Ground-state bootstrap of a chain of quartic oscillators

On the whole of ℝ³, with ħ = 1, H = ½(p_x² + p_y² + p_z²) + V and
  V = 0.5(x² + y² + z²) + 0.25(x⁴ + y⁴ + z⁴) + 0.5[(x − y)² + (y − z)²] − 0.1(x + y + z).
Bound the ground energy E₀ on both sides.

Bounds, including derived ones, are rounded outwards (lower ones down, upper ones up). Widths, growth factors and percentages come from the printed numbers, and keep two significant digits.

Expanded, V = 0.25x⁴ + 0.25y⁴ + 0.25z⁴ + x² − xy + 1.5y² − yz + z² − 0.1x − 0.1y − 0.1z. The ground state is invariant under (x, z) → (z, x). The partial derivatives of V are
  V_x = x³ + 2x − y − 0.1
  V_y = y³ − x + 3y − z − 0.1
  V_z = z³ − y + 2z − 0.1
Stationarity, ⟨[H, O]⟩ = 0, gives
  O = xp_x: ⟨p_x²⟩ = ⟨x⁴⟩ + 2⟨x²⟩ − ⟨xy⟩ − 0.1⟨x⟩
  O = yp_y: ⟨p_y²⟩ = ⟨y⁴⟩ − ⟨xy⟩ + 3⟨y²⟩ − ⟨yz⟩ − 0.1⟨y⟩
  O = p_x: ⟨x³⟩ + 2⟨x⟩ − ⟨y⟩ − 0.1 = 0
  O = p_y: ⟨y³⟩ − ⟨x⟩ + 3⟨y⟩ − ⟨z⟩ − 0.1 = 0
  O = xp_y − yp_x: −⟨x³y⟩ + ⟨xy³⟩ − ⟨x²⟩ + ⟨xy⟩ − ⟨xz⟩ + ⟨y²⟩ − 0.1⟨x⟩ + 0.1⟨y⟩ = 0
So E₀ = ⟨ε⟩, with ε = 0.75x⁴ + 0.75y⁴ + 0.75z⁴ + 2x² − 2xy + 3y² − 2yz + 2z² − 0.15x − 0.15y − 0.15z.

Every state has ⟨O†O⟩ ≥ 0, and the ground state also has ⟨O†[H, O]⟩ ≥ 0, as O cannot lower its energy. For O = ∂_x + W, with a polynomial W, these are ⟨P⟩ ≥ 0 and ⟨N⟩ ≥ 0, where
  P = xV_x + W² − W_x, N = ½V_xx − 2WV_x + 0.5|∇W|², and likewise in the other variables.

From below:
  O = ∂_x − 0.07 + 1.5x − 0.31y − 0.03z + 0.03x² + 0.01y²: P₁ = 1.0009x⁴ + 0.0006x²y² + 0.0001y⁴ + 0.09x³ − 0.0186x²y − 0.0018x²z + 0.03xy² − 0.0062y³ − 0.0006y²z + 4.2458x² − 1.93xy − 0.09xz + 0.0947y² + 0.0186yz + 0.0009z² − 0.37x + 0.0434y + 0.0042z − 1.4951
  O = ∂_y − 0.07 − 0.31x + 1.8y − 0.31z + 0.01x² + 0.03y² + 0.01z²: P₂ = 0.0001x⁴ + 0.0006x²y² + 0.0002x²z² + 1.0009y⁴ + 0.0006y²z² + 0.0001z⁴ − 0.0062x³ + 0.036x²y − 0.0062x²z − 0.0186xy² − 0.0062xz² + 0.108y³ − 0.0186y²z + 0.036yz² − 0.0062z³ + 0.0947x² − 2.116xy + 0.1922xz + 6.2358y² − 2.116yz + 0.0947z² + 0.0434x − 0.412y + 0.0434z − 1.7951
  O = ∂_z − 0.07 − 0.03x − 0.31y + 1.5z + 0.01y² + 0.03z²: P₃ = 0.0001y⁴ + 0.0006y²z² + 1.0009z⁴ − 0.0006xy² − 0.0018xz² − 0.0062y³ + 0.03y²z − 0.0186yz² + 0.09z³ + 0.0009x² + 0.0186xy − 0.09xz + 0.0947y² − 1.93yz + 4.2458z² + 0.0042x + 0.0434y − 0.37z − 1.4951
  ε − 0.5P₁ − 0.5P₂ − 0.5P₃ = 0.2495x⁴ − 0.0006x²y² − 0.0001x²z² + 0.24945y⁴ − 0.0006y²z² + 0.2495z⁴ − 0.0419x³ − 0.0087x²y + 0.004x²z − 0.0054xy² + 0.004xz² − 0.0478y³ − 0.0054y²z − 0.0087yz² − 0.0419z³ − 0.1707x² + 0.0137xy − 0.0061xz − 0.2126y² + 0.0137yz − 0.1707z² + 0.0112x + 0.0126y + 0.0112z + 2.39265
This equals 2.264 + vᵀGv, where the positive pivots of G's Gaussian elimination show that it is a sum of squares:
  v = (z², y², x², z, y, x, 1), G = [0.2495, −0.0003, −0.00005, −0.02095, −0.00435, 0.002, −0.09; −0.0003, 0.24945, −0.0003, −0.0027, −0.0239, −0.0027, −0.12; −0.00005, −0.0003, 0.2495, 0.002, −0.00435, −0.02095, −0.09; −0.02095, −0.0027, 0.002, 0.0093, 0.00685, −0.00305, 0.0056; −0.00435, −0.0239, −0.00435, 0.00685, 0.0274, 0.00685, 0.0063; 0.002, −0.0027, −0.02095, −0.00305, 0.00685, 0.0093, 0.0056; −0.09, −0.12, −0.09, 0.0056, 0.0063, 0.0056, 0.12865], pivots ≈ 0.25, 0.25, 0.25, 0.0075, 0.020, 0.0028, 0.0027
Hence E₀ ≥ 2.264.

From above:
  O = ∂_x + 1.8x + 0.03y + 0.06z: N₄ = −3.6x⁴ − 0.06x³y − 0.12x³z − 5.7x² + 3.48xy − 0.24xz + 0.06y² + 0.12yz + 0.36x + 0.006y + 0.012z + 2.62225
  O = ∂_y + 0.03x + 2y + 0.03z: N₅ = −0.06xy³ − 4y⁴ − 0.06y³z + 0.06x² + 3.82xy + 0.12xz − 10.5y² + 3.82yz + 0.06z² + 0.006x + 0.4y + 0.006z + 3.5009
  O = ∂_z + 0.06x + 0.03y + 1.8z: N₆ = −0.12xz³ − 0.06yz³ − 3.6z⁴ + 0.12xy − 0.24xz + 0.06y² + 3.48yz − 5.7z² + 0.012x + 0.006y + 0.36z + 2.62225
  −ε − 0.31N₄ − 0.27N₅ − 0.31N₆ − 0.03V_x − 0.03V_y − 0.03V_z = 0.366x⁴ + 0.0186x³y + 0.0372x³z + 0.0162xy³ + 0.0372xz³ + 0.33y⁴ + 0.0162y³z + 0.0186yz³ + 0.366z⁴ − 0.03x³ − 0.03y³ − 0.03z³ − 0.2492x² − 0.1474xy + 0.1164xz − 0.2022y² − 0.1474yz − 0.2492z² + 0.00306x + 0.00828y + 0.00306z − 2.562038
This is −2.76 plus a sum of squares, whose exact Gram matrix has size 10.
Hence E₀ ≤ 2.76.

Give weight 1 to x, y and z and weight 2 to each momentum. Both conditions, for all O up to a total weight, and stationarity, for products of two such O, form a semidefinite program in the moments. Its least and greatest ⟨H⟩ bound E₀, and its duals are checked exactly. The width between the bounds is relative to the zero-point energy, E₀ − min V ≈ 2.45.

constraints | free moments | lower | upper | width | seconds
⟨V⟩ with position moments only | 21 | −0.0150 | none | — | 0.02
weight 2, without ⟨O†[H, O]⟩ ≥ 0 | 18 | 2.29 | none | — | 0.03
weight 2 (13 operators) | 28 | 2.29 | 2.65 | 0.15 | 0.05
weight 3 (32 operators) | 78 | 2.43271 | 2.4393 | 0.0027 | 0.4
weight 4 (71 operators) | 149 | 2.43305037 | 2.433077 | 1.1×10⁻⁵ | 4
weight 5 (140 operators) | 297 | 2.43305107 | 2.43305109 | 8.2×10⁻⁹ | 54

Trial states give E₀ ≤ 2.478 (Hartree product) and E₀ ≤ 2.43305108 (24 oscillator states a variable). The bootstrap's upper bound passes the first at weight 3.

With constraints left out at weight 3, each bound's distance from the opposite end of the best interval, [2.43305107, 2.43305108], grows by the factor in brackets:

restriction | lower | upper
momenta appear in no product | 2.4313 (×5.1) | 2.59 (×25)
no O above weight 2 mixes variables | 2.43226 (×2.3) | 2.4407 (×1.2)
no O above weight 2 mixes three variables | 2.43271 (×1.0) | 2.4393 (×1.0)
⟨O†O⟩ only to weight 2 | 2.29 (×420) | 2.65 (×35)
no O of weight 3 acts on y | 2.392 (×120) | 2.488 (×8.8)

The same constraints bound other means. The further columns are uncertified.

mean of | certified at weight 3 | a loose optimum at weight 2, without ⟨O†[H, O]⟩ ≥ 0 | Hartree product state
x | [0.0527, 0.0556] | 0.050 | 0.055
y | [0.0538, 0.0562] | 0.051 | 0.056
x² | [0.3073, 0.3104] | 0.35 | 0.30
y² | [0.2772, 0.2793] | 0.31 | 0.26
xy | [0.0489, 0.0506] | 0.067 | 0.0031
xz | [0.0140, 0.0161] | 0.023 | 0.0030
x⁴ | [0.2739, 0.2830] | 0.13 | 0.26
p_x² | [0.8390, 0.8433] | 0.75 | 0.85

The covariance of x and y is in [0.0457, 0.0478], so they are correlated. The variance of y is at least 0.274, so the dipole sum rule makes its polarizability at least 4 × 0.274² ≥ 0.300. A Gaussian with variances 0.29, 0.26 and 0.29, centred at (0.05, 0.05, 0.05), gives E₀ ≤ 2.4816, above the best upper bound by 2.0% of the zero-point energy.